# A lower bound that keeps the on-site repulsion, by freezing one spin at a time: 3 electrons in 3 orbitals of O=CH···H···SH with H1 1.22 Å from C and 1.72 Å from S

The reacting complex O=CH···H···SH, with H1 1.22 Å from C and 1.72 Å from S, in a straight line. We keep 3 electrons in 3 atom-centred combinations of ROHF/6-31G* orbitals of the doublet, and freeze the other 30. They are 1 = s(H1), 2 = sp(C→H1), 3 = p(S). Only the Coulomb integrals (pp|qq) are kept, and the mean field of the others is included in h.

H = Σ h_pq E_pq + ½ Σ (pq|rs) (E_pq E_rs − δ_qr E_ps), where E_pq = a†_p↑ a_q↑ + a†_p↓ a_q↓. It is defined by these rounded integrals, in units of 10 millihartree, with h_pq = h_qp and (pq|rs) = (qp|rs) = (rs|pq). Any others are zero.
h11 = −123, h22 = −117, h33 = −98, h12 = −38, h13 = 21, h23 = −1
(11|11) = 85, (11|22) = 48, (11|33) = 33, (22|22) = 76, (22|33) = 21, (33|33) = 48

Proved bounds are rounded outwards, gaps and percentages come from the printed bounds, and a number after “at most” is rounded up. Means, estimates and other approximate numbers below are rounded one at a time, so a list of them can miss its exact total in the last digit, and one that shows as zero may just be small.

The aim is to bound the lowest energy E of 3 electrons from below, by an argument whose matrices have only one row for each orbital. Write n1 = E_11, T12 = E_12 + E_21 and so on, and |A|² = A†A.

## A trial state

For an upper bound use a Gutzwiller state ψ. Start from the determinant with these molecular orbitals, given as unnormalized combinations of orbitals 1 to 3:
two electrons in (17, 20, −13)
one up electron in (2, 11, 20)
Expand it in occupations of the original orbitals, and multiply each term by g_p for every doubly occupied p, with g = (0.95, 0.7, 0.6).
Summing exactly over its 9 determinants gives, for the occupations and the main hops,
⟨n1⟩ ≈ 0.87, ⟨n2⟩ ≈ 1.07, ⟨n3⟩ ≈ 1.06, ⟨T12⟩ ≈ 1.77, ⟨T13⟩ ≈ −0.78
The one-electron part of H has the mean −419.81 and the repulsion 114.03, both rounded up, so E ≤ −305.78.

## Dropping the fluctuations

Measure the charges from round values near their means, δn = n − (0.9, 1.1, 1), and let W = ½ Σ (pp|qq) δn_p δn_q, summed over all p and q. Then
H − W = −204.725 − 3.2 n1 − 7.2 n2 − 21.2 n3 − 38 T12 + 21 T13 − T23
Call the matrix of this one-electron operator F. Its eigenvalues, rounded down and checked exactly, are −50.45, −18.52 and 37.36. The Coulomb matrix (pp|qq) is positive definite, so dropping W and filling the lowest levels gives Onsager's bound, E ≥ −204.725 − 2·50.45 − 18.52 = −324.145.

That is about 18.37 below the upper bound, and ⟨W⟩ in ψ accounts for 15.62 of it, because hopping keeps the charges fluctuating:
⟨δn1²⟩ ≈ 0.41, ⟨δn2²⟩ ≈ 0.38, ⟨δn3²⟩ ≈ 0.13

## How much on-site repulsion can be kept

The next argument can handle on-site terms ½ u_p δn_p², so take as much of them out of W as leaves the rest a sum of squares. Then Σ u_p c_p² can't exceed Σ (pp|qq) c_p c_q for any charges c that add up to zero. The tightest limits from moving one charge between two orbitals, along with the tightest for each orbital, are
u1 + u2 ≤ 65, u1 + u3 ≤ 67
W is smallest on a pattern of charges near c = (2, −1, −1), which gives the limit 4 u1 + u2 + u3 ≤ 182.
Each unit of u_p gains about ½ ⟨δn_p²⟩, and the estimates here use unrounded values. Equal values can go up to about 30.3, for an estimated gain of 14.1. By this estimate, it is better to spend where the fluctuation is largest for its coefficient in these limits. Within the limits from every possible c, we maximize a weighted sum of the √(u_p + ū), where ū is the limit for equal values. We try weighting by the fluctuations, and then by how fast each u_p raises the next argument's bound, and keep the u with the higher bound. Tuning numerically gives
u = (24, 39, 41), with an estimated gain of 15.2.
The δn add up to zero, so eliminate δn3 from W′ = W − ½ Σ u_p δn_p² and complete the square in each of the others in turn. The weights are about 1.0 and 0.75, both positive, so W′ ≥ 0, and dropping it leaves a Hubbard model.

## Freezing one spin at a time

Let z_p = n_p − 1 and s_pσ = 2 a†_pσ a_pσ − 1, which is ±1. Then ½ u_p z_p² = Δ_p (1 + s_p↑ s_p↓), with Δ = u/4. Following Langer and Mattis, give half of this interaction to each spin. The up electrons then move in a potential ±Δ_p that the down electrons set:
K↑ = Σ M_pq (a†_p↑ a_q↑ − ½ δ_pq), with M_pq = f_pq + δ_pq Δ_p s_p↓,
and likewise for K↓. Off the diagonal, f = F. On it, f_pp = F_pp − u_p z̄_p − μ − v_p, where z̄ = z − δn is roughly the mean of z, and μ is a chemical potential, which is tuned, and usually puts zero between the filled and empty eigenvalues of f, or near a half-filled one. The terms v_p z_p are held back to cancel ones that the squares will produce, so v is adjusted to match those, both before and after the squares are rounded. Take
Δ = (6, 9.75, 10.25)
z̄ = (−0.1, 0.1, 0)
μ = −17
v = (0.8, −0.1, −2)
Then f has the diagonal (15.4, 6, −2.2). The constant gains tr F + Σ Δ + ½ Σ u z̄² + μ Σ z, and becomes −204.725 − 31.6 + 26 + 0.315 = −210.01. So
H ≥ K↑ + K↓ − 210.01 + 0.8 z1 − 0.1 z2 − 2 z3

For two vectors χ and φ, let C = Σ χ_p a_p↑ and B = Σ (Mφ)_p a_p↑. The s_p↓ commute with every a_q↑, so B†B + BB† is just |Mφ|², and the terms with six fermion operators cancel between these two squares:
|wC + B|² + |wC† − B†|² = w² |χ|² + |Mφ|² + w ([C†, B] + [B†, C])
If the χ and φ run over dual bases, the commutators add up to 4K↑. Since s² = 1, |Mφ|² = φ·Qφ + 2 Σ Δ_p φ_p (fφ)_p s_p↓, where Q = f² + Δ². So, dividing by 4w and adding the two spins,
K↑ + K↓ ≥ −Σ (w |χ|² + φ·Qφ/w)/2 − Σ r_p z_p, with r_p = Δ_p Σ φ_p (fφ)_p/w,
where the unlabelled sums run over the basis, and each member has its own w > 0. Call the first sum the cost. The lower triangle of Q, rounded, is
1: 2158
2: −834, 1576
3: 315, −802, 552

## Choosing the basis

The simplest choice makes χ = φ each orbital in turn, with w = √Q_pp. The cost is then about 46.5 + 39.7 + 23.5 = 109.7, which would give about −319.7 if the terms in z still cancelled. That wastes the off-diagonal part of Q. Replacing the basis vector φ⁽ᵏ⁾ by φ⁽ᵏ⁾ − x φ⁽ʲ⁾, and χ⁽ʲ⁾ by χ⁽ʲ⁾ + x χ⁽ᵏ⁾, keeps the bases dual. To second order it is best at x = Q_jk/(w_j (w_j + w_k)), where it gains Q_jk²/(2 w_j w_k (w_j + w_k)). These are the pairs with a Q_jk that is not rounded to zero, or the twelve largest if there are more, worked out from the unrounded Q.

| j, k | x | estimated gain |
| --- | --- | --- |
| 1, 2 | −0.21 | 2.19 |
| 1, 3 | 0.10 | 0.65 |
| 2, 3 | −0.32 | 5.45 |

No basis can bring the cost below the trace of √Q, which is about 99.5. That is reached when Σ w χχᵀ = √Q, so take the χ from completing squares in √Q, which to first order gives the x above. We choose the basis before the last adjustment of v, and so with a Q slightly different from the one shown. The dual vectors φ form a triangular matrix. Round it to one decimal, move entries below its diagonal by 0.1 where that lowers the cost, and drop those that gain almost nothing. The χ are then the exact duals of the φ, and are shown rounded. Each w is near √(φ·Qφ/|χ|²), and each cost (w |χ|² + φ·Qφ/w)/2 is rounded up.

| φ | χ | φ·Qφ | w | cost |
| --- | --- | --- | --- | --- |
| (1, 0, 0) | (1, −0.2, 0.08) | 2158 | 45 | 47.53 |
| (0.2, 1, 0) | (0, 1, −0.4) | 1328.7 | 34 | 39.26 |
| (0, 0.4, 1) | (0, 0, 1) | 162.6 | 13 | 12.76 |

They give r ≈ (0.821, −0.039, −2.050). Since |z_p| ≤ 1, what is left of Σ (v_p − r_p) z_p is at least −0.14. Hence
E ≥ −210.01 − 47.53 − 39.26 − 12.76 − 0.14 = −309.7
which closes 79% of the gap between Onsager's bound and the upper bound.

## Where the slack is

The lower bound is at most 3.92 below the upper bound. Evaluating each nonnegative part in ψ shows where that slack lies.

| part | slack |
| --- | --- |
| W′, the repulsion that was dropped | 0.46 |
| the squares of the first row | 0.67 |
| the squares of the second row | 0.32 |
| the squares of the third row | 2.31 |
| rounding, and the leftover terms in z | 0.15 |
| rounding of the total and of the rows above | 0.01 |

## Result

So −309.70 ≤ E ≤ −305.78 is proved for this Hamiltonian. The window is 3.92 wide (about 39 millihartree). Diagonalizing in floating point gives E ≈ −305.88, which isn't part of the proof.

# The same method for the out-of-plane π electrons of the radical N#C[As]C#N

The radical C₂AsN₂ (SMILES N#C[As]C#N, with its heavy atoms numbered from the left). Bond lengths in Å: N1–C2, C4–N5 1.15. We keep 5 electrons in 5 atom-centred combinations of ROHF/def2-SVP orbitals of the doublet, and freeze the other 54. They are 1 = p(N1), 2 = p(C2), 3 = p(As), 4 = p(C4), 5 = p(N5). Only the Coulomb integrals (pp|qq) are kept, and the mean field of the others is included in h.

H = Σ h_pq E_pq + ½ Σ (pq|rs) (E_pq E_rs − δ_qr E_ps), where E_pq = a†_p↑ a_q↑ + a†_p↓ a_q↓. It is defined by these rounded integrals, in units of 10 millihartree, with h_pq = h_qp and (pq|rs) = (qp|rs) = (rs|pq). Any others are zero.
h11 = −132, h22 = −140, h33 = −124, h44 = −140, h55 = −132, h12 = −20, h13 = 3, h23 = −9, h34 = −9, h35 = 3, h45 = −20
(11|11) = 75, (11|22) = 38, (11|33) = 17, (11|44) = 14, (11|55) = 12, (22|22) = 64, (22|33) = 25, (22|44) = 19, (22|55) = 14, (33|33) = 41, (33|44) = 25, (33|55) = 17, (44|44) = 64, (44|55) = 38, (55|55) = 75

The aim is to bound the lowest energy E of 5 electrons from below, by an argument whose matrices have only one row for each orbital.

## A trial state

For an upper bound use a Gutzwiller state ψ. Start from the determinant with these molecular orbitals, given as unnormalized combinations of orbitals 1 to 5:
two electrons in each of (20, 15, 5, 0, −1) and (−1, 0, 5, 15, 20)
one up electron in (−6, 1, 20, 1, −6)
Expand it in occupations of the original orbitals, and multiply each term by g_p for every doubly occupied p, with g = (0.5, 0.95, 0.6, 0.95, 0.5).
Summing exactly over its 100 determinants gives, for the occupations and the main hops,
⟨n1⟩ ≈ 1.01, ⟨n2⟩ ≈ 1.00, ⟨n3⟩ ≈ 0.98, ⟨n4⟩ ≈ 1.00, ⟨n5⟩ ≈ 1.01, ⟨T12⟩ ≈ 1.81, ⟨T23⟩ ≈ 0.48, ⟨T34⟩ ≈ 0.48, ⟨T45⟩ ≈ 1.81
The one-electron part of H has the mean −749.394 and the repulsion 241.672, both rounded up, so E ≤ −507.72.

## Dropping the fluctuations

Measure the charges from round values near their means, δn = n − (1, 1, 1, 1, 1), and let W = ½ Σ (pp|qq) δn_p δn_q, summed over all p and q. Then
H − W = −378.5 − 13.5 n1 − 12 n2 − 19.5 n3 − 12 n4 − 13.5 n5 − 20 T12 + 3 T13 − 9 T23 − 9 T34 + 3 T35 − 20 T45
Its eigenvalues, rounded down and checked exactly, are −35.44, −32.77, −21.6, 7.26 and 12.02. The Coulomb matrix (pp|qq) is positive definite, so dropping W and filling the lowest levels gives Onsager's bound, E ≥ −378.5 − 2·35.44 − 2·32.77 − 21.6 = −536.52.

That is about 28.80 below the upper bound, and ⟨W⟩ in ψ accounts for 22.47 of it, because hopping keeps the charges fluctuating:
⟨δn1²⟩ ≈ 0.32, ⟨δn2²⟩ ≈ 0.34, ⟨δn3²⟩ ≈ 0.10, ⟨δn4²⟩ ≈ 0.34, ⟨δn5²⟩ ≈ 0.32

## How much on-site repulsion can be kept

The next argument can handle on-site terms ½ u_p δn_p², so take as much of them out of W as leaves the rest a sum of squares. Then Σ u_p c_p² can't exceed Σ (pp|qq) c_p c_q for any charges c that add up to zero. The tightest limits from moving one charge between two orbitals, along with the tightest for each orbital, are
u1 + u2 ≤ 63, u2 + u3 ≤ 55, u3 + u4 ≤ 55, u4 + u5 ≤ 63
W is smallest on a pattern of charges near c = (0, −1, 2, −1, 0), which gives the limit u2 + 4 u3 + u4 ≤ 130.
Equal values can go up to about 21.1, for an estimated gain of 15.0. Tuning numerically gives
u = (39, 20, 19, 20, 39), with an estimated gain of 20.2.
With these values, the rest of W is smallest on a pattern of charges near c = (1, −1, 0, 1, −1), which gives the limit u1 + u2 + u4 + u5 ≤ 120.
The δn add up to zero, so eliminate δn5 from W′ = W − ½ Σ u_p δn_p² and complete the square in each of the others in turn. The weights are about 24, 2.0, 1.5 and 0.50, all positive, so W′ ≥ 0, and dropping it leaves a Hubbard model.

## Freezing one spin at a time

Take
Δ = (9.75, 5, 4.75, 5, 9.75)
z̄ = (0, 0, 0, 0, 0)
μ = −20
v = (0.2, 0.2, −0.8, 0.4, 0.3)
Then f has the diagonal (6.3, 7.8, 1.3, 7.6, 6.2). The constant gains tr F + Σ Δ + ½ Σ u z̄² + μ Σ z, and becomes −378.5 − 70.5 + 34.25 = −414.75. So
H ≥ K↑ + K↓ − 414.75 + 0.2 z1 + 0.2 z2 − 0.8 z3 + 0.4 z4 + 0.3 z5

The lower triangle of Q, rounded, is
1: 544
2: −309, 567
3: 203, −142, 204
4: −27, 81, −140, 564
5: 9, −27, 203, −303, 543

## Choosing the basis

The simplest choice makes χ = φ each orbital in turn, with w = √Q_pp. The cost is then about 23.3 + 23.8 + 14.3 + 23.7 + 23.3 = 108.4, which would give about −523.2 if the terms in z still cancelled. That wastes the off-diagonal part of Q. These are the pairs with a Q_jk that is not rounded to zero, or the twelve largest if there are more, worked out from the unrounded Q.

| j, k | x | estimated gain |
| --- | --- | --- |
| 1, 2 | −0.28 | 1.82 |
| 1, 3 | 0.23 | 1.64 |
| 1, 4 | −0.02 | 0.01 |
| 1, 5 | 0.01 | 0.00 |
| 2, 3 | −0.16 | 0.78 |
| 2, 4 | 0.07 | 0.12 |
| 2, 5 | −0.02 | 0.01 |
| 3, 4 | −0.26 | 0.76 |
| 3, 5 | 0.38 | 1.64 |
| 4, 5 | −0.27 | 1.76 |

No basis can bring the cost below the trace of √Q, which is about 99.5. That is reached when Σ w χχᵀ = √Q, so take the χ from completing squares in √Q, which to first order gives the x above.

| φ | χ | φ·Qφ | w | cost |
| --- | --- | --- | --- | --- |
| (1, 0, 0, 0, 0) | (1, −0.3, 0.23, 0.03, −0.07) | 544 | 22 | 25 |
| (0.3, 1, 0, 0, 0) | (0, 1, −0.1, 0.03, −0.066) | 430.4 | 21 | 20.91 |
| (−0.2, 0.1, 1, 0, 0) | (0, 0, 1, −0.3, 0.66) | 134.5 | 9.4 | 14.33 |
| (−0.1, 0, 0.3, 1, 0) | (0, 0, 0, 1, −0.2) | 496.75 | 22 | 22.73 |
| (0.2, 0, −0.6, 0.2, 1) | (0, 0, 0, 0, 1) | 282.5 | 17 | 16.81 |

They give r ≈ (0.25, 0.20, −0.85, 0.34, 0.23). Since |z_p| ≤ 1, what is left of Σ (v_p − r_p) z_p is at least −0.23. Hence
E ≥ −414.75 − 25 − 20.91 − 14.33 − 22.73 − 16.81 − 0.23 = −514.76
which closes 76% of the gap between Onsager's bound and the upper bound.

## Where the slack is

The lower bound is at most 7.04 below the upper bound.

| part | slack |
| --- | --- |
| W′, the repulsion that was dropped | 2.25 |
| the squares of the first row | 0.32 |
| the squares of the second row | 0.83 |
| the squares of the third row | 1.75 |
| the squares of the fourth row | 0.71 |
| the squares of the fifth row | 0.93 |
| rounding, and the leftover terms in z | 0.24 |
| rounding of the total and of the rows above | 0.01 |

## Result

So −514.76 ≤ E ≤ −507.72 is proved for this Hamiltonian. The window is 7.04 wide (about 70 millihartree). Diagonalizing in floating point gives E ≈ −507.87, which isn't part of the proof.

# The same method for the out-of-plane π electrons of the radical N#C[As]C#N with its C4–N5 bond stretched to 1.30 Å

The radical C₂AsN₂ (SMILES N#C[As]C#N, with its heavy atoms numbered from the left), with its C4–N5 bond stretched from 1.15 to 1.30 Å. Bond lengths in Å: N1–C2 1.15. We keep 5 electrons in 5 atom-centred combinations of ROHF/def2-SVP orbitals of the doublet, and freeze the other 54. They are 1 = p(N1), 2 = p(C2), 3 = p(As), 4 = p(C4), 5 = p(N5). Only the Coulomb integrals (pp|qq) are kept, and the mean field of the others is included in h.

H = Σ h_pq E_pq + ½ Σ (pq|rs) (E_pq E_rs − δ_qr E_ps), where E_pq = a†_p↑ a_q↑ + a†_p↓ a_q↓. It is defined by these rounded integrals, in units of 10 millihartree, with h_pq = h_qp and (pq|rs) = (qp|rs) = (rs|pq). Any others are zero.
h11 = −132, h22 = −139, h33 = −123, h44 = −137, h55 = −129, h12 = −20, h13 = 3, h23 = −9, h34 = −9, h35 = 2, h45 = −15
(11|11) = 75, (11|22) = 38, (11|33) = 17, (11|44) = 14, (11|55) = 12, (22|22) = 64, (22|33) = 25, (22|44) = 19, (22|55) = 14, (33|33) = 41, (33|44) = 25, (33|55) = 16, (44|44) = 62, (44|55) = 35, (55|55) = 72

The aim is to bound the lowest energy E of 5 electrons from below, by an argument whose matrices have only one row for each orbital.

## A trial state

For an upper bound use a Gutzwiller state ψ. Start from the determinant with these molecular orbitals, given as unnormalized combinations of orbitals 1 to 5:
two electrons in each of (50, 36, 12, 1, −2) and (−3, 1, 17, 34, 50)
one up electron in (−15, 2, 50, 3, −20)
Expand it in occupations of the original orbitals, and multiply each term by g_p for every doubly occupied p, with g = (0.5, 0.95, 0.55, 0.9, 0.4).
Summing exactly over its 100 determinants gives, for the occupations and the main hops,
⟨n1⟩ ≈ 1.04, ⟨n2⟩ ≈ 0.98, ⟨n3⟩ ≈ 0.99, ⟨n4⟩ ≈ 0.97, ⟨n5⟩ ≈ 1.03, ⟨T12⟩ ≈ 1.82, ⟨T23⟩ ≈ 0.45, ⟨T34⟩ ≈ 0.62, ⟨T45⟩ ≈ 1.67
The one-electron part of H has the mean −730.765 and the repulsion 235.813, both rounded up, so E ≤ −494.95.

## Dropping the fluctuations

Measure the charges from round values near their means, δn = n − (1, 1, 1, 1, 1), and let W = ½ Σ (pp|qq) δn_p δn_q, summed over all p and q. Then
H − W = −372 − 13.5 n1 − 11 n2 − 19.5 n3 − 13 n4 − 16 n5 − 20 T12 + 3 T13 − 9 T23 − 9 T34 + 2 T35 − 15 T45
Its eigenvalues, rounded down and checked exactly, are −34.5, −30.76, −21.15, 2.42 and 10.96. The Coulomb matrix (pp|qq) is positive definite, so dropping W and filling the lowest levels gives Onsager's bound, E ≥ −372 − 2·34.5 − 2·30.76 − 21.15 = −523.67.

That is about 28.72 below the upper bound, and ⟨W⟩ in ψ accounts for 21.28 of it, because hopping keeps the charges fluctuating:
⟨δn1²⟩ ≈ 0.32, ⟨δn2²⟩ ≈ 0.34, ⟨δn3²⟩ ≈ 0.11, ⟨δn4²⟩ ≈ 0.30, ⟨δn5²⟩ ≈ 0.26

## How much on-site repulsion can be kept

The next argument can handle on-site terms ½ u_p δn_p², so take as much of them out of W as leaves the rest a sum of squares. Then Σ u_p c_p² can't exceed Σ (pp|qq) c_p c_q for any charges c that add up to zero. The tightest limits from moving one charge between two orbitals, along with the tightest for each orbital, are
u1 + u2 ≤ 63, u2 + u3 ≤ 55, u3 + u4 ≤ 53, u4 + u5 ≤ 64
W is smallest on a pattern of charges near c = (0, −1, 2, −1, 0), which gives the limit u2 + 4 u3 + u4 ≤ 128.
Equal values can go up to about 20.8, for an estimated gain of 13.9. Tuning numerically gives
u = (39, 21, 16, 22, 37), with an estimated gain of 18.9.
With these values, the rest of W is smallest on a pattern of charges near c = (−3, 4, −2, 0, 1), which gives the limit 9 u1 + 16 u2 + 4 u3 + u5 ≤ 803.
The δn add up to zero, so eliminate δn5 from W′ = W − ½ Σ u_p δn_p² and complete the square in each of the others in turn. The weights are about 24, 1.5, 1.9 and 0.43, all positive, so W′ ≥ 0, and dropping it leaves a Hubbard model.

## Freezing one spin at a time

Take
Δ = (9.75, 5.25, 4, 5.5, 9.25)
z̄ = (0, 0, 0, 0, 0)
μ = −19
v = (−0.2, 0.2, −0.9, 0.4, −0.4)
Then f has the diagonal (5.7, 7.8, 0.4, 5.6, 3.4). The constant gains tr F + Σ Δ + ½ Σ u z̄² + μ Σ z, and becomes −372 − 73 + 33.75 = −411.25. So
H ≥ K↑ + K↓ − 411.25 − 0.2 z1 + 0.2 z2 − 0.9 z3 + 0.4 z4 − 0.4 z5

The lower triangle of Q, rounded, is
1: 537
2: −297, 569
3: 198, −134, 191
4: −27, 81, −84, 368
5: 6, −18, 143, −153, 326

## Choosing the basis

The simplest choice makes χ = φ each orbital in turn, with w = √Q_pp. The cost is then about 23.2 + 23.9 + 13.8 + 19.2 + 18.1 = 98.2, which would give about −509.5 if the terms in z still cancelled. That wastes the off-diagonal part of Q. These are the pairs with a Q_jk that is not rounded to zero, or the twelve largest if there are more, worked out from the unrounded Q.

| j, k | x | estimated gain |
| --- | --- | --- |
| 1, 2 | −0.27 | 1.70 |
| 1, 3 | 0.23 | 1.66 |
| 1, 4 | −0.03 | 0.02 |
| 1, 5 | 0.01 | 0.00 |
| 2, 3 | −0.15 | 0.72 |
| 2, 4 | 0.08 | 0.17 |
| 2, 5 | −0.02 | 0.01 |
| 3, 4 | −0.18 | 0.40 |
| 3, 5 | 0.32 | 1.28 |
| 4, 5 | −0.21 | 0.91 |

No basis can bring the cost below the trace of √Q, which is about 90.9. That is reached when Σ w χχᵀ = √Q, so take the χ from completing squares in √Q, which to first order gives the x above.

| φ | χ | φ·Qφ | w | cost |
| --- | --- | --- | --- | --- |
| (1, 0, 0, 0, 0) | (1, −0.3, 0.23, 0.024, −0.09) | 536.6 | 22 | 24.87 |
| (0.3, 1, 0, 0, 0) | (0, 1, −0.1, 0.12, −0.07) | 439.5 | 21 | 21.28 |
| (−0.2, 0.1, 1, 0, 0) | (0, 0, 1, −0.2, 0.54) | 124 | 9.7 | 12.86 |
| (−0.1, −0.1, 0.2, 1, 0) | (0, 0, 0, 1, −0.2) | 333.4 | 18 | 18.63 |
| (0.2, 0, −0.5, 0.2, 1) | (0, 0, 0, 0, 1) | 183.66 | 14 | 13.56 |

They give r ≈ (−0.153, 0.239, −0.909, 0.424, −0.396). Since |z_p| ≤ 1, what is left of Σ (v_p − r_p) z_p is at least −0.13. Hence
E ≥ −411.25 − 24.87 − 21.28 − 12.86 − 18.63 − 13.56 − 0.13 = −502.58
which closes 73% of the gap between Onsager's bound and the upper bound.

## Where the slack is

The lower bound is at most 7.63 below the upper bound.

| part | slack |
| --- | --- |
| W′, the repulsion that was dropped | 2.37 |
| the squares of the first row | 0.33 |
| the squares of the second row | 0.85 |
| the squares of the third row | 2.17 |
| the squares of the fourth row | 0.85 |
| the squares of the fifth row | 0.90 |
| rounding, and the leftover terms in z | 0.15 |
| rounding of the total and of the rows above | 0.01 |

## Result

So −502.58 ≤ E ≤ −494.95 is proved for this Hamiltonian. The window is 7.63 wide (about 76 millihartree). Diagonalizing in floating point gives E ≈ −495.23, which isn't part of the proof.

# The same method for the out-of-plane π electrons of the radical N#C[As]C#N with its C4–N5 bond stretched to 1.55 Å

The radical C₂AsN₂ (SMILES N#C[As]C#N, with its heavy atoms numbered from the left), with its C4–N5 bond stretched from 1.15 to 1.55 Å. Bond lengths in Å: N1–C2 1.15; As–C4 1.87. We keep 5 electrons in 5 atom-centred combinations of ROHF/def2-SVP orbitals of the doublet, and freeze the other 54. They are 1 = p(N1), 2 = p(C2), 3 = p(As), 4 = p(C4), 5 = p(N5). Only the Coulomb integrals (pp|qq) are kept, and the mean field of the others is included in h.

H = Σ h_pq E_pq + ½ Σ (pq|rs) (E_pq E_rs − δ_qr E_ps), where E_pq = a†_p↑ a_q↑ + a†_p↓ a_q↓. It is defined by these rounded integrals, in units of 10 millihartree, with h_pq = h_qp and (pq|rs) = (qp|rs) = (rs|pq). Any others are zero.
h11 = −133, h22 = −139, h33 = −122, h44 = −134, h55 = −121, h12 = −20, h13 = 2, h23 = −9, h34 = −9, h35 = 2, h45 = −9
(11|11) = 75, (11|22) = 38, (11|33) = 17, (11|44) = 14, (11|55) = 11, (22|22) = 64, (22|33) = 25, (22|44) = 19, (22|55) = 13, (33|33) = 40, (33|44) = 26, (33|55) = 15, (44|44) = 61, (44|55) = 30, (55|55) = 71

The aim is to bound the lowest energy E of 5 electrons from below, by an argument whose matrices have only one row for each orbital.

## A trial state

For an upper bound use a Gutzwiller state ψ. Start from the determinant with these molecular orbitals, given as unnormalized combinations of orbitals 1 to 5:
two electrons in each of (20, 14, 3, −1, −3) and (1, 3, 19, 18, 20)
one up electron in (5, 0, −18, −3, 20)
Expand it in occupations of the original orbitals, and multiply each term by g_p for every doubly occupied p, with g = (0.5, 0.95, 0.5, 0.7, 0.25).
Summing exactly over its 100 determinants gives, for the occupations and the main hops,
⟨n1⟩ ≈ 1.04, ⟨n2⟩ ≈ 0.97, ⟨n3⟩ ≈ 1.05, ⟨n4⟩ ≈ 0.94, ⟨n5⟩ ≈ 1.00, ⟨T12⟩ ≈ 1.83, ⟨T23⟩ ≈ 0.35, ⟨T34⟩ ≈ 1.42, ⟨T45⟩ ≈ 0.87
The one-electron part of H has the mean −708.6367 and the repulsion 226.2867, both rounded up, so E ≤ −482.35.

## Dropping the fluctuations

Measure the charges from round values near their means, δn = n − (1, 1, 1.1, 0.9, 1), and let W = ½ Σ (pp|qq) δn_p δn_q, summed over all p and q. Then
H − W = −361.045 − 15.2 n1 − 11.4 n2 − 17.6 n3 − 18 n4 − 18 n5 − 20 T12 + 2 T13 − 9 T23 − 9 T34 + 2 T35 − 9 T45
Its eigenvalues, rounded down and checked exactly, are −35.31, −29.12, −20.2, −5.2 and 9.6. The Coulomb matrix (pp|qq) is positive definite, so dropping W and filling the lowest levels gives Onsager's bound, E ≥ −361.045 − 2·35.31 − 2·29.12 − 20.2 = −510.105.

That is about 27.76 below the upper bound, and ⟨W⟩ in ψ accounts for 19.41 of it, because hopping keeps the charges fluctuating:
⟨δn1²⟩ ≈ 0.32, ⟨δn2²⟩ ≈ 0.33, ⟨δn3²⟩ ≈ 0.23, ⟨δn4²⟩ ≈ 0.27, ⟨δn5²⟩ ≈ 0.10

## How much on-site repulsion can be kept

The next argument can handle on-site terms ½ u_p δn_p², so take as much of them out of W as leaves the rest a sum of squares. Then Σ u_p c_p² can't exceed Σ (pp|qq) c_p c_q for any charges c that add up to zero. The tightest limits from moving one charge between two orbitals, along with the tightest for each orbital, are
u1 + u2 ≤ 63, u2 + u3 ≤ 54, u3 + u4 ≤ 49, u4 + u5 ≤ 72
W is smallest on a pattern of charges near c = (0, −1, 2, −1, 0), which gives the limit u2 + 4 u3 + u4 ≤ 119.
Equal values can go up to about 19.5, for an estimated gain of 12.3. Tuning numerically gives
u = (40, 20, 15, 22, 45), with an estimated gain of 16.8.
With these values, the rest of W is smallest on a pattern of charges near c = (−3, 3, −1, 0, 1), which gives the limit 9 u1 + 9 u2 + u3 + u5 ≤ 612.
The δn add up to zero, so eliminate δn5 from W′ = W − ½ Σ u_p δn_p² and complete the square in each of the others in turn. The weights are about 20, 1.5, 1.6 and 0.45, all positive, so W′ ≥ 0, and dropping it leaves a Hubbard model.

## Freezing one spin at a time

Take
Δ = (10, 5, 3.75, 5.5, 11.25)
z̄ = (0, 0, 0.1, −0.1, 0)
μ = −19
v = (−0.1, 0.7, −0.4, 0.5, −0.2)
Then f has the diagonal (3.9, 6.9, 0.3, 2.7, 1.2). The constant gains tr F + Σ Δ + ½ Σ u z̄² + μ Σ z, and becomes −361.045 − 80.2 + 35.5 + 0.185 = −405.56. So
H ≥ K↑ + K↓ − 405.56 − 0.1 z1 + 0.7 z2 − 0.4 z3 + 0.5 z4 − 0.2 z5

The lower triangle of Q, rounded, is
1: 519
2: −234, 554
3: 188, −105, 184
4: −18, 81, −45, 200
5: 4, −18, 84, −53, 213

## Choosing the basis

The simplest choice makes χ = φ each orbital in turn, with w = √Q_pp. The cost is then about 22.8 + 23.5 + 13.6 + 14.1 + 14.6 = 88.6, which would give about −494.2 if the terms in z still cancelled. That wastes the off-diagonal part of Q. These are the pairs with a Q_jk that is not rounded to zero, or the twelve largest if there are more, worked out from the unrounded Q.

| j, k | x | estimated gain |
| --- | --- | --- |
| 1, 2 | −0.22 | 1.10 |
| 1, 3 | 0.23 | 1.58 |
| 1, 4 | −0.02 | 0.01 |
| 1, 5 | 0.00 | 0.00 |
| 2, 3 | −0.12 | 0.46 |
| 2, 4 | 0.09 | 0.26 |
| 2, 5 | −0.02 | 0.01 |
| 3, 4 | −0.12 | 0.19 |
| 3, 5 | 0.22 | 0.63 |
| 4, 5 | −0.13 | 0.24 |

No basis can bring the cost below the trace of √Q, which is about 84.0. That is reached when Σ w χχᵀ = √Q, so take the χ from completing squares in √Q, which to first order gives the x above.

| φ | χ | φ·Qφ | w | cost |
| --- | --- | --- | --- | --- |
| (1, 0, 0, 0, 0) | (1, −0.2, 0.3, −0.05, −0.01) | 519.2 | 21 | 24.26 |
| (0.2, 1, 0, 0, 0) | (0, 1, 0, 0.1, −0.01) | 480.8 | 22 | 22.04 |
| (−0.3, 0, 1, 0, 0) | (0, 0, 1, −0.1, 0.31) | 117.8 | 10 | 11.43 |
| (0, −0.1, 0.1, 1, 0) | (0, 0, 0, 1, −0.1) | 183.8 | 13 | 13.64 |
| (0.1, 0, −0.3, 0.1, 1) | (0, 0, 0, 0, 1) | 167.6 | 13 | 12.95 |

They give r ≈ (−0.16, 0.72, −0.45, 0.51, −0.26). Since |z_p| ≤ 1, what is left of Σ (v_p − r_p) z_p is at least −0.2. Hence
E ≥ −405.56 − 24.26 − 22.04 − 11.43 − 13.64 − 12.95 − 0.2 = −490.08
which closes 72% of the gap between Onsager's bound and the upper bound.

## Where the slack is

The lower bound is at most 7.73 below the upper bound.

| part | slack |
| --- | --- |
| W′, the repulsion that was dropped | 2.63 |
| the squares of the first row | 0.46 |
| the squares of the second row | 0.80 |
| the squares of the third row | 1.30 |
| the squares of the fourth row | 1.10 |
| the squares of the fifth row | 1.21 |
| rounding, and the leftover terms in z | 0.23 |

## Result

So −490.08 ≤ E ≤ −482.35 is proved for this Hamiltonian. The window is 7.73 wide (about 77 millihartree). Diagonalizing in floating point gives E ≈ −482.94, which isn't part of the proof.